N-representability conditions along a potential curve: starting from 7 electrons in 6 orbitals of the radical [O]=[Ge][Cl] with its O–Ge bond stretched to 1.80 Å

We compare three geometries.
A. The radical ClGeO (SMILES [O]=[Ge][Cl]), with its O–Ge bond stretched from 1.60 to 1.80 Å. It lies in the xy plane.
B. The radical ClGeO, with its O–Ge bond stretched from 1.60 to 2.45 Å. It lies in the xy plane.
C. The radical ClGeO, with its O–Ge bond stretched from 1.60 to 3.40 Å. It lies in the xy plane.

We keep 7 electrons in 6 localized ROHF/def2-SVP orbitals of the doublet, and freeze the other 50. Filled in the mean field: 1 = σ(O–Ge), 2 = s(Ge), 3 = pz(O). Half filled: 4 = p(O). Empty: 5 = pz(Ge), 6 = σ*(O–Ge).

H = Σ h_pq E_pq + ½ Σ (pq|rs)(E_pq E_rs − δ_qr E_ps), where E_pq = a_p†a_q + b_p†b_q, and a and b annihilate up and down electrons. Our bounds are for this finite model, defined by these rounded integrals, with h_pq = h_qp, (pq|rs) = (qp|rs) = (rs|pq) and all others zero. Repulsion integrals under 15 were replaced by their mean field. All energies are in millihartree. H leaves out the nuclear repulsion and the frozen electrons' energy, which change with the geometry, so only the gaps can be compared between geometries. Each integral is given at A/B/C.
h11 = −4203/−3396/−2922, h22 = −2294/−2119/−1920, h33 = −3620/−3395/−3231, h44 = −3654/−3459/−3271, h55 = −2052/−1763/−1515, h66 = −2334/−2208/−1929, h12 = −154/−99/−27, h14 = −34/0/0, h16 = −520/−591/−636, h24 = −282/−7/−1, h26 = 298/258/142, h35 = 364/221/93, h46 = −159/5/−1
(11|11) = 820/644/544, (11|22) = 297/251/199, (11|33) = 651/598/572, (11|44) = 663/613/580, (11|55) = 319/245/184, (11|66) = 460/383/297, (22|22) = 436/439/437, (22|33) = 251/202/155, (22|44) = 253/201/154, (22|55) = 352/361/363, (22|66) = 341/335/327, (33|33) = 709/740/766, (33|44) = 659/687/701, (33|55) = 289/211/149, (33|66) = 387/339/274, (44|44) = 753/785/792, (44|55) = 278/206/148, (44|66) = 392/343/276, (55|55) = 349/349/351, (55|66) = 317/299/285, (66|66) = 372/353/321
(13|13) = 74/41/30, (14|14) = 73/41/31, (16|16) = 96/111/116, (24|24) = 15/0/0, (25|25) = 70/76/77, (26|26) = 51/58/62, (34|34) = 35/38/39, (35|35) = 41/16/0, (36|36) = 17/0/0, (46|46) = 20/0/0, (56|56) = 20/18/17
(11|12) = 21/21/0, (11|16) = 159/158/164, (11|24) = 58/0/0, (11|26) = −69/−58/−30, (11|35) = −85/−52/−18, (11|46) = 33/0/0, (22|14) = 18/0/0, (22|16) = −32/−57/−74, (22|24) = −23/0/0, (22|35) = 24/19/0, (33|16) = 142/180/204, (33|24) = 59/0/0, (33|26) = −54/−47/−27, (33|35) = −118/−82/−30, (33|46) = 38/0/0, (44|16) = 153/189/209, (44|24) = 71/0/0, (44|26) = −51/−47/−27, (44|35) = −109/−74/−27, (44|46) = 45/0/0, (55|16) = 0/−39/−59, (55|35) = 0/17/0, (66|16) = 34/15/0, (66|26) = −20/−20/0, (66|35) = −18/0/0
(12|26) = −17/−25/−27, (13|36) = 18/17/15, (13|56) = −20/0/0, (14|46) = 23/19/16, (16|24) = 24/0/0, (16|35) = −48/−34/0, (16|46) = 18/0/0, (23|25) = 15/0/0, (24|26) = −16/0/0, (24|35) = −17/0/0

We want one set of conditions that bounds the energy E of the lowest doublet well at all three geometries. Which are needed where? The variational 2-RDM (two-electron reduced density matrix) lower bound, or bootstrap, is a semidefinite program. Its unknowns are the one- and two-body moments (expectation values), and it minimizes ⟨H⟩ under conditions that the true state meets. The moments that it finds, the minimizer, need not be those of any state. They can be taken real, and averaged over spin rotations and the changes of orbitals' signs that leave H unchanged. For an open shell, averaging over rotations makes the program smaller but the bound weaker. We start with the sum rules ⟨N⟩ = 7, ⟨E_pq N⟩ = 7⟨E_pq⟩ and ⟨S²⟩ = ¾, and with ⟨O†O⟩ ≥ 0 for every O that removes two electrons (the P condition), adds two (Q) or moves one (G). At each step we try further conditions, going on to larger ones, up to a limit, if none gains much. We shortlist them by their results, and from that list keep the cheapest that lowers the largest gap at least three quarters as much as the best.

For orbital 1, say, α1 = a1†a1, β1 = b1†b1, α1′ = 1 − α1, n1 = E11, m1 = 2 − n1, q1 = n1 − 1, S1 is its spin, and z1, s1 and d1 project on zero, single and double occupation. Numbers are computed in floating point unless they are called proved. Proved bounds are rounded outwards. Unproved energies and gains can be off by 1 in their last digit, as we round them so that they add up. Working uses the printed numbers, an expectation value given without working uses the unrounded moments, and a 0 may be a small number rounded.

The upper bounds come from trial states. Their main configurations are given as the number of electrons in each orbital, with their weights rounded down.
At A, the lowest doublet eigenvector is at −14278.072, with 222100 94.1%, 211210 1.4%, 202120 1.2%, 212200 0.86%, 121111 0.45%, 221110 0.39%.
At B, the lowest doublet eigenvector is at −12454.101, with 222100 89.3%, 221110 2.2%, 022102 1.9%, 121111 1.8%, 122101 1.6%, 202120 1.3%.
At C, the lowest doublet eigenvector is at −11311.249, with 221200 50.9%, 121201 33.3%, 021202 11.8%, 221101 0.95%, 201220 0.74%, 111202 0.67%.

Step 1. P, Q and G leave gaps of 11.604, 18.128 and 36.206.

We look at A. We show a few of the moments, rounded, in units of 10⁻⁴. We mostly pick ones that differ a lot from the trial state's, or that a test below depends on.
moment | meaning | trial state | minimizer
d6 | σ*(O–Ge) doubly occupied | 54 | 129
m3 | holes in pz(O) | 283 | 785
q4 | excess electrons in p(O) | 271 | 676
s4 | p(O) singly occupied | 9722 | 9321
S4·S6 | spin correlation of p(O) and σ*(O–Ge) | −14 | −75
E53 | an electron from pz(O) to pz(Ge) | 942 | 1168
E61 | an electron from σ(O–Ge) to σ*(O–Ge) | −204 | −217
Against the trial state, the minimizer changes the terms of H that move no electrons by +18.24. Among the others, it saves most on moving an electron from pz(O) to pz(Ge) (−4.92), then an electron from σ(O–Ge) to σ*(O–Ge) (−3.66), then a pair from s(Ge) to pz(Ge) (−3.55).

To find the numbered tests, we scan thousands of simple inequalities at the minimizer, and pick a few that it breaks, favouring short ones with a large estimated gain.

(1) W = 2 S1·S6 + S4·S6 vanishes unless σ*(O–Ge) has an unpaired electron. If only orbital 1 has one too, W ≥ −3/2, and if only 4 has, W ≥ −¾. If both have, W is ¾ in the quartet and −¾ ± ½√3 in the doublets. So, rounding down, W ≥ −(13/8) s6.
⟨(13/8) s6 + 2 S1·S6 + S4·S6⟩ = (13/8)(66) + 2(−62) + (−75) ≈ −92, which is impossible. The trial state gives 44.

We look at B. The unit is now 10⁻³.
moment | meaning | trial state | minimizer
m3 | holes in pz(O) | 49 | 160
s4 | p(O) singly occupied | 999 | 931
m2n5 | holes in s(Ge) times electrons in pz(Ge) | 61 | 128
m2n6 | holes in s(Ge) times electrons in σ*(O–Ge) | 27 | 112
E61 | an electron from σ(O–Ge) to σ*(O–Ge) | −35 | 32
Against the trial state, the minimizer changes the terms of H that move no electrons by +15.68. Among the others, it saves most on moving an electron from σ(O–Ge) to σ*(O–Ge) (−8.90), then two electrons from σ(O–Ge) and pz(O) to pz(Ge) and σ*(O–Ge) (−7.42), then an electron from pz(O) to pz(Ge) (−5.35).

(2) An odd number of electrons in s(Ge), pz(Ge) and σ*(O–Ge) leaves a net spin. With Y = m2 − n5 − n6 + 1 and T = S2 − S5 + S6, Y + 2Tz is odd, so its square is at least 1, and averaging over rotations gives 3Y² + 4T² ≥ 3.
⟨Y²⟩ = ⟨1 + 3 m2 − n5 − n6 + 2 z2 + 2 d5 + 2 d6 − 2 m2n5 − 2 m2n6 + 2 n5n6⟩ = 1000 + 3(76) − 158 − 115 + 2(34) + 2(28) + 2(40) − 2(128) − 2(112) + 2(74) = 827
⟨T²⟩ = ⟨¾ s2 + ¾ s5 + ¾ s6 − 2 S2·S5 + 2 S2·S6 − 2 S5·S6⟩ = ¾(8) + ¾(103) + ¾(35) − 2(4) + 2(2) − 2(9) = 87.5
⟨3Y² + 4T² − 3⟩ = 3(827) + 4(87.5) − 3000 = −169, which is impossible. The trial state gives 145. Mixing in 169/314 ≈ 54% of the trial state would repair it, so alone it can close at most that much of the gap.

We look at C.
moment | meaning | trial state | minimizer
m4 | holes in p(O) | 12 | 741
z2 | s(Ge) empty | 16 | 46
S3·S5 | spin correlation of pz(O) and pz(Ge) | 0 | −282
E61 | an electron from σ(O–Ge) to σ*(O–Ge) | −184 | 353
E61n5 | an electron from σ(O–Ge) to σ*(O–Ge), times electrons in pz(Ge) | −3 | 290
Against the trial state, the minimizer changes the terms of H that move no electrons by +79.03. Among the others, it saves most on moving an electron from σ(O–Ge) to σ*(O–Ge) (−123.92).

(3) The spin of pz(Ge) can couple to s(Ge) only while that holds one electron, and S2·S5 is −¾ in a singlet and ¼ in a triplet. So S2·S5 ≤ ¼ s2.
⟨¼ s2 − S2·S5⟩ = ¼(11) − 9 = −6.25, which is impossible. The trial state gives 2.2. So alone it can close at most 6.25/8.45 ≈ 74% of the gap.

Erdahl's T1 condition is ⟨O†O + OO†⟩ ≥ 0 for any sum O of products of three annihilators. The three-body terms cancel.
(4) This tests the amplitude for moving an electron from σ(O–Ge) to σ*(O–Ge) with the T1 operators u = a2b5a6 and v = a1a2b5, writing (u,v) for ⟨u†v + vu†⟩.
(u,u) = ⟨α2β5α6 + α2′β5′α6′⟩ = ⟨½ m2 − ¼ m2n5 − ¼ m2n6 + ¼ n5n6 − ⅓ S2·S5 + ⅓ S2·S6 − ⅓ S5·S6⟩ = ½(102) − ¼(158) − ¼(154) + ¼(156) − ⅓(9) + ⅓(4) − ⅓(10) = 7
(v,v) = ⟨α1α2β5 + α1′α2′β5′⟩ = ⟨½ n5 + ¼ m1m2 − ¼ m1n5 − ¼ m2n5 + ⅓ S1·S2 − ⅓ S1·S5 − ⅓ S2·S5⟩ = ½(436) + ¼(142) − ¼(200) − ¼(158) + ⅓(−11) − ⅓(−20) − ⅓(9) = 164
(u,v) = ⟨−a6†a1α2′ + a6†a1β5⟩ = ⟨−⅙ E61m2 + ⅓ E61n5 − ⅙ E62E21 + ⅙ E51E65⟩ = −⅙(−7) + ⅓(290) − ⅙(5) + ⅙(−157) ≈ 71
For O = 3u − v, (O,O) = 9(7) + 164 − 6(71) = −199, which is impossible. The trial state gives 5.9.

T2 is like T1, but for products of a creator followed by two annihilators. Braces limit O to some orbitals. Three sets in braces give the orbitals for each of O's three factors. Doublet or quartet limits O to that spin. We can ask that a few orbitals have a positive reduced density matrix, with only the electron numbers and spins that the other orbitals can complete. Its higher moments are new unknowns, shared with any other condition on those orbitals.
A condition's cost is its number of Lagrange multipliers: one for an equation or inequality, and r(r + 1)/2 for each spin block with r rows, which makes 2034 for P, Q and G. Its gain is the rise in the bound when we add it and solve again.
To search for good orbitals for a type of condition, we estimate the gains of many choices at one geometry, solve with up to three of the most promising, and list the best at that geometry. Other candidates may just take the orbitals of a numbered test. In all we solve with 18 conditions, and list 11.
condition | cost | gain at A | gain at B | gain at C | largest gap
(2) alone | 1 | 0.000 | 0.699 | 0.000 | 36.206
(3) alone | 1 | 0.000 | 0.109 | 0.431 | 35.775
(4) with any coefficients | 3 | 0.000 | 1.717 | 4.274 | 31.932
density matrix of {2,5} | 15 | 0.000 | 0.109 | 0.700 | 35.506
density matrix of {1,4,6} | 104 | 0.973 | 2.239 | 0.872 | 35.334
density matrix of {2,5,6} | 104 | 0.354 | 3.479 | 2.941 | 33.265
T2 on {1,2,6}†{2}{1,2,6} | 141 | 0.021 | 0.514 | 2.179 | 34.027
doublet T1 on {2}{3,5}{1,2,4,5,6} | 153 | 0.807 | 5.050 | 9.738 | 26.468
doublet T1 on {5}{1,2,3}{1,2,5,6} | 153 | 0.437 | 4.998 | 11.894 | 24.312
quartet T1 | 210 | 0.744 | 1.733 | 4.794 | 31.412
T1 on {1,2,5,6} | 220 | 0.765 | 6.393 | 16.635 | 19.571
We keep T1 on {1,2,5,6}, and the gaps become 10.839, 11.735 and 19.571.

Step 2. The largest gap is at C.
moment | meaning | trial state | minimizer
m4 | holes in p(O) | 12 | 657
n6 | electrons in σ*(O–Ge) | 613 | 454
q3m4 | excess electrons in pz(O) times holes in p(O) | 0 | 301
S3·S5 | spin correlation of pz(O) and pz(Ge) | 0 | −348
E61 | an electron from σ(O–Ge) to σ*(O–Ge) | −184 | 271

(5) This tests the spins and occupations of pz(O), p(O) and pz(Ge) with the T1 operators u = a3b4a5, v = b3a4a5 and w = a3a4b5.
(u,u) = ⟨α3β4α5 + α3′β4′α5′⟩ = ⟨¼ m4 + ¼ n5 − ¼ q3m4 + ¼ q3n5 − ¼ m4n5 − ⅓ S3·S4 + ⅓ S3·S5 − ⅓ S4·S5⟩ = −30, which is already impossible
(v,v) = ⟨β3α4α5 + β3′α4′α5′⟩ = ⟨¼ m4 + ¼ n5 − ¼ q3m4 + ¼ q3n5 − ¼ m4n5 − ⅓ S3·S4 − ⅓ S3·S5 + ⅓ S4·S5⟩ = 233
(w,w) = ⟨α3α4β5 + α3′α4′β5′⟩ = ⟨¼ m4 + ¼ n5 − ¼ q3m4 + ¼ q3n5 − ¼ m4n5 + ⅓ S3·S4 − ⅓ S3·S5 − ⅓ S4·S5⟩ = 261
(u,v) = ⟨−a3†b4†b3a4⟩ = ⟨⅔ S3·S4⟩ = 59
(u,w) = ⟨−a4†b5†b4a5⟩ = ⟨⅔ S4·S5⟩ = 31
(v,w) = ⟨−a3†b5†b3a5⟩ = ⟨⅔ S3·S5⟩ = −232
For O = 3u − 2v − w, (O,O) = 9(−30) + 4(233) + 261 − 12(59) − 6(31) + 4(−232) = −899, which is impossible. The trial state gives 108.

(6) An odd number of electrons in σ(O–Ge), s(Ge), p(O) and σ*(O–Ge) leaves a net spin. With Y = m1 + m2 + m4 − n6 − 1 and T = S1 + S2 + S4 + S6, Y + 2Tz is odd, so 3Y² + 4T² ≥ 3.
⟨Y²⟩ = ⟨1 − m1 − m2 − m4 + 3 n6 + 2 z1 + 2 z2 + 2 z4 + 2 d6 + 2 m1m2 + 2 m1m4 − 2 m1n6 + 2 m2m4 − 2 m2n6 − 2 m4n6⟩ = 176
⟨T²⟩ = ⟨¾ s1 + ¾ s2 + ¾ s4 + ¾ s6 + 2 S1·S2 + 2 S1·S4 + 2 S1·S6 + 2 S2·S4 + 2 S2·S6 + 2 S4·S6⟩ = 304
⟨3Y² + 4T² − 3⟩ = 3(176) + 4(304) − 3000 = −1256, which is impossible. The trial state gives 1742. So alone it can close at most 1256/2998 ≈ 42% of the gap.

We solve with 27 conditions, and list 11.
condition | cost | gain at A | gain at B | gain at C | largest gap
(6) alone | 1 | 0.000 | 0.134 | 0.763 | 18.808
(5) alone | 1 | 0.000 | 0.411 | 0.566 | 19.005
T1 on {3,4,5} | 37 | 0.000 | 0.475 | 1.064 | 18.507
doublet T1 on {3,5}{3,5}{2,4,5} | 55 | 0.716 | 1.048 | 1.476 | 18.095
density matrix of {3,4,5} | 104 | 0.911 | 1.235 | 1.749 | 17.822
T2 on {1,2}†{1,6}{2,6} | 126 | 0.000 | 0.058 | 0.165 | 19.406
T1 on {2,3,5,6} | 220 | 1.167 | 1.269 | 1.444 | 18.127
density matrices of {1,2,6}, {1,4,6}, {2,3,5} and {3,4,5} | 416 | 2.804 | 4.117 | 4.167 | 15.404
T2 on {2,3,4,5}†{5}{2,3,4,5} | 484 | 0.860 | 0.519 | 0.011 | 19.560
T1 on {2,3,4,5,6} | 875 | 2.953 | 2.080 | 2.159 | 17.412
quartet T2 on {1,2,6}†{1,3,4,5,6}{2,3,4,5,6} | 1035 | 1.192 | 1.763 | 0.543 | 19.028
We keep the density matrices of {1,2,6}, {1,4,6}, {2,3,5} and {3,4,5}, and the gaps become 8.035, 7.618 and 15.404.

Step 3. The largest gap is at C.
moment | meaning | trial state | minimizer
n5 | electrons in pz(Ge) | 31 | 420
m2n6 | holes in s(Ge) times electrons in σ*(O–Ge) | 39 | 145
S3·S5 | spin correlation of pz(O) and pz(Ge) | 0 | −254
E61 | an electron from σ(O–Ge) to σ*(O–Ge) | −184 | 176
E53n6 | an electron from pz(O) to pz(Ge), times electrons in σ*(O–Ge) | −31 | −293

(7) This tests the amplitude for moving an electron from pz(O) to pz(Ge) with the T1 operators u = a2a5a6 and v = a2a3a6.
(u,u) = ⟨α2α5α6 + α2′α5′α6′⟩ = ⟨½ m2 − ¼ m2n5 − ¼ m2n6 + ¼ n5n6 + ⅓ S2·S5 + ⅓ S2·S6 + ⅓ S5·S6⟩ = ½(116) − ¼(129) − ¼(145) + ¼(150) + ⅓(1) + ⅓(−8) + ⅓(8) ≈ 27.3
(v,v) = ⟨α2α3α6 + α2′α3′α6′⟩ = ⟨¼ m2 + ¼ n6 − ¼ m2q3 − ¼ m2n6 + ¼ q3n6 + ⅓ S2·S3 + ⅓ S2·S6 + ⅓ S3·S6⟩ = ¼(116) + ¼(484) − ¼(21) − ¼(145) + ¼(157) + ⅓(−1) + ⅓(−8) + ⅓(−117) ≈ 106
(u,v) = ⟨−a5†a3α2′ + a5†a3α6⟩ = ⟨−⅙ E53m2 + ⅙ E53n6 − ⅙ E52E23 − ⅙ E63E56⟩ = −⅙(40) + ⅙(−293) − ⅙(19) − ⅙(122) = −79
For O = 2u + v, (O,O) = 4(27.3) + 106 + 4(−79) ≈ −101, which is impossible. The trial state gives 55.

We solve with 16 conditions, and list 8.
condition | cost | gain at A | gain at B | gain at C | largest gap
(7) with any coefficients | 3 | 0.000 | 0.000 | 1.362 | 14.042
T1 on {2}{6}{3,5} | 13 | 0.008 | 0.025 | 1.706 | 13.698
doublet T1 on {3,5}{1,2,6}{1,2,6} | 171 | 0.697 | 1.414 | 3.473 | 11.931
quartet T1 | 210 | 0.324 | 0.958 | 2.574 | 12.830
T1 on {1,2,3,5,6} | 875 | 1.426 | 2.389 | 4.226 | 11.178
doublet T1 on {2,5,6}{3,5,6}{1,2,3,4,6} | 1176 | 2.609 | 2.491 | 3.252 | 12.152
doublet T2 on {1,2,6}†{3,5}{1,2,4,6} | 1176 | 1.148 | 0.989 | 0.015 | 15.389
doublet T2 on {1,3,5,6}†{3,5}{1,3,5,6} | 1176 | 0.155 | 0.000 | 0.478 | 14.926
We keep doublet T1 on {3,5}{1,2,6}{1,2,6}, and the gaps become 7.338, 6.204 and 11.931.

Step 4. The largest gap is at C. The unit is now 10⁻⁴.
moment | meaning | trial state | minimizer
m4 | holes in p(O) | 117 | 4599
n5 | electrons in pz(Ge) | 314 | 4071
S3·S5 | spin correlation of pz(O) and pz(Ge) | 0 | −2013
E53 | an electron from pz(O) to pz(Ge) | −85 | 697
E61 | an electron from σ(O–Ge) to σ*(O–Ge) | −1836 | 1908

We solve with 11 conditions, and list 5.
condition | cost | gain at A | gain at B | gain at C | largest gap
doublet T2 on {1,2,4,6}†{3,5}{3,5} | 136 | 0.000 | 0.000 | 0.053 | 11.878
quartet T1 | 210 | 0.187 | 1.149 | 0.492 | 11.439
T2 on {1,2,4,5,6}†{3,5}{3,5} | 225 | 0.000 | 0.000 | 0.053 | 11.878
density matrix of {1,2,5,6} | 846 | 1.343 | 3.017 | 7.395 | 5.995
doublet T2 on {1,2,4,6}†{3,5}{2,4,6} | 1176 | 0.513 | 0.489 | 0.026 | 11.905
We keep the density matrix of {1,2,5,6}, and the gaps become 5.995, 3.187 and 4.536.

Step 5. The largest gap is at A.
moment | meaning | trial state | minimizer
m2 | holes in s(Ge) | 573 | 748
m3 | holes in pz(O) | 283 | 447
n5 | electrons in pz(Ge) | 543 | 732
E53 | an electron from pz(O) to pz(Ge) | 942 | 1049
E61E53 | electrons from σ(O–Ge) to σ*(O–Ge) and from pz(O) to pz(Ge) | 1325 | 1621

T2′ extends T2 by letting each of its two squares add its own single annihilators, on any of the same orbitals, to O.
We solve with 21 conditions, and list 11.
condition | cost | gain at A | gain at B | gain at C | largest gap
density matrix of {2,4,5} | 104 | 0.510 | 0.076 | 0.054 | 5.485
quartet T1 | 210 | 0.154 | 0.416 | 0.488 | 5.841
T2 on {2,4,5}†{2,5}{3,4} | 378 | 0.113 | 0.027 | 0.000 | 5.882
doublet T1 on {1,3,5}{1,3,6}{3,4,5,6} | 595 | 0.004 | 0.000 | 0.217 | 5.991
density matrix of {2,4,5,6} | 846 | 1.700 | 0.723 | 0.121 | 4.415
doublet T2 on {1,2,4,6}†{3,5}{1,2,4} | 1176 | 0.400 | 0.163 | 0.027 | 5.595
all of T1 | 2695 | 1.708 | 1.193 | 0.674 | 4.287
T2′ on {2,3,4,5} | 2928 | 0.376 | 0.051 | 0.000 | 5.619
T2 on {1,2,4,5,6}†{2,3,4}{2,4,5} | 2950 | 0.369 | 0.118 | 0.012 | 5.626
quartet T2 | 4095 | 0.747 | 0.641 | 1.304 | 5.248
doublet T2 on {2,3,4,5}†{2,4,5,6}{1,2,3,4,5} | 7750 | 0.813 | 0.113 | 0.012 | 5.182
We keep the density matrix of {2,4,5,6}, and the gaps become 4.295, 2.464 and 4.415.

Step 6. The largest gap is at C.
moment | meaning | trial state | minimizer
m4 | holes in p(O) | 117 | 4248
n6 | electrons in σ*(O–Ge) | 6131 | 5309
q3 | excess electrons in pz(O) | −19 | 2321
E61 | an electron from σ(O–Ge) to σ*(O–Ge) | −1836 | 237
E53n6 | an electron from pz(O) to pz(Ge), times electrons in σ*(O–Ge) | −313 | −2073

(8) This tests the amplitude for moving an electron from pz(O) to pz(Ge) with the T1 operators u = a2a5a6, v = a2a3a6 and w = a1a2a3.
(u,u) = ⟨α2α5α6 + α2′α5′α6′⟩ = ⟨½ m2 − ¼ m2n5 − ¼ m2n6 + ¼ n5n6 + ⅓ S2·S5 + ⅓ S2·S6 + ⅓ S5·S6⟩ = 223
(v,v) = ⟨α2α3α6 + α2′α3′α6′⟩ = ⟨¼ m2 + ¼ n6 − ¼ m2q3 − ¼ m2n6 + ¼ q3n6 + ⅓ S2·S3 + ⅓ S2·S6 + ⅓ S3·S6⟩ = 1115
(w,w) = ⟨α1α2α3 + α1′α2′α3′⟩ = ⟨½ − ¼ m1 − ¼ m2 + ½ q3 + ¼ m1m2 − ¼ m1q3 − ¼ m2q3 + ⅓ S1·S2 + ⅓ S1·S3 + ⅓ S2·S3⟩ = 4180
(u,v) = ⟨−a5†a3α2′ + a5†a3α6⟩ = ⟨−⅙ E53m2 + ⅙ E53n6 − ⅙ E52E23 − ⅙ E63E56⟩ = −476
(u,w) = ⟨−a5†a6†a3a1⟩ = ⟨−⅙ E51E63 + ⅙ E61E53⟩ = 235
(v,w) = ⟨−a6†a1α2′ + a6†a1α3⟩ = ⟨⅙ E61 − ⅙ E61m2 + ⅙ E61q3 − ⅙ E62E21 − ⅙ E31E63⟩ = 583
For O = 9u + 4v − w, (O,O) = 81(223) + 16(1115) + 4180 + 72(−476) − 18(235) − 8(583) = −3083, which is impossible. The trial state gives 7485.

(9) The spin of σ*(O–Ge) can't pair fully with σ(O–Ge), pz(O) and p(O) at once. They have spin j ≤ 3/2, and its product with a spin ½ is at least −(j + 1)/2. So S6·(S1 + S3 + S4) ≥ −(5/4) s6.
⟨(5/4) s6 + S1·S6 + S3·S6 + S4·S6⟩ = (5/4)(2731) + (−1125) + (−1770) + (−982) ≈ −463, which is impossible. The trial state gives 1375. So alone it can close at most 463/1838 ≈ 25% of the gap.

We solve with 10 conditions, and list 9.
condition | cost | gain at A | gain at B | gain at C | largest gap
(9) alone | 1 | 0.000 | 0.000 | 0.090 | 4.325
T1 on {2}{1,6}{3,5} | 46 | 0.000 | 0.096 | 0.153 | 4.295
quartet T1 | 210 | 0.076 | 0.169 | 0.479 | 4.219
density matrix of {1,2,4,6} | 846 | 1.512 | 0.762 | 0.161 | 4.254
density matrix of {1,3,4,6} | 846 | 0.428 | 0.439 | 1.373 | 3.867
doublet T2 on {1,2,3,4,5,6}†{1,6}{1,3,5,6} | 2628 | 0.089 | 0.030 | 0.331 | 4.206
all of T1 | 2695 | 0.657 | 0.551 | 0.642 | 3.773
T2 on {1,3,4,5,6}†{1,3,5}{1,3,4,6} | 6085 | 0.146 | 0.042 | 0.924 | 4.149
doublet T2 on {1,2,3,5,6}†{1,2,3,6}{1,2,5,6} | 6670 | 0.280 | 0.136 | 0.318 | 4.097
We keep the density matrix of {1,3,4,6}, and the gaps become 3.867, 2.025 and 3.042.

The non-parallelity error, the largest gap less the smallest, has gone from 24.602 to 1.842. For comparison, P, Q and G would leave 5.580, 5.815 and 13.441 with all of T1 at a cost of 2695, or 0.951, 3.318 and 25.051 with all of T2′ at a cost of 30201.

For the member of the multiplet with Sz = S, which S₊ annihilates, instead of the average over rotations, P, Q and G alone would cost 5772 and leave an energy gap of 6.456 at A, 11.717 at B and 25.152 at C.

For the conditions that we kept, the Lagrange multipliers write H as a constant plus terms with nonnegative expectation values (a sum-of-squares certificate, too long to print). Rounding them and the trial states, checking in exact arithmetic and rounding the result outwards proves −14281.939 ≤ E(A) ≤ −14278.071, −12456.127 ≤ E(B) ≤ −12454.100 and −11314.291 ≤ E(C) ≤ −11311.248.
Evaluating the certificate in the trial state shows where the remaining gap at A is, rounded so as to add up: 0.097 in P, 0.623 in Q, 1.426 in G, 0.274 in the density matrices of {1,2,6}, {1,4,6}, {2,3,5} and {3,4,5}, 0.211 in doublet T1 on {3,5}{1,2,6}{1,2,6}, 0.440 in the density matrix of {1,2,5,6}, 0.460 in the density matrix of {2,4,5,6} and 0.336 in the density matrix of {1,3,4,6}. The other condition has under 0.001.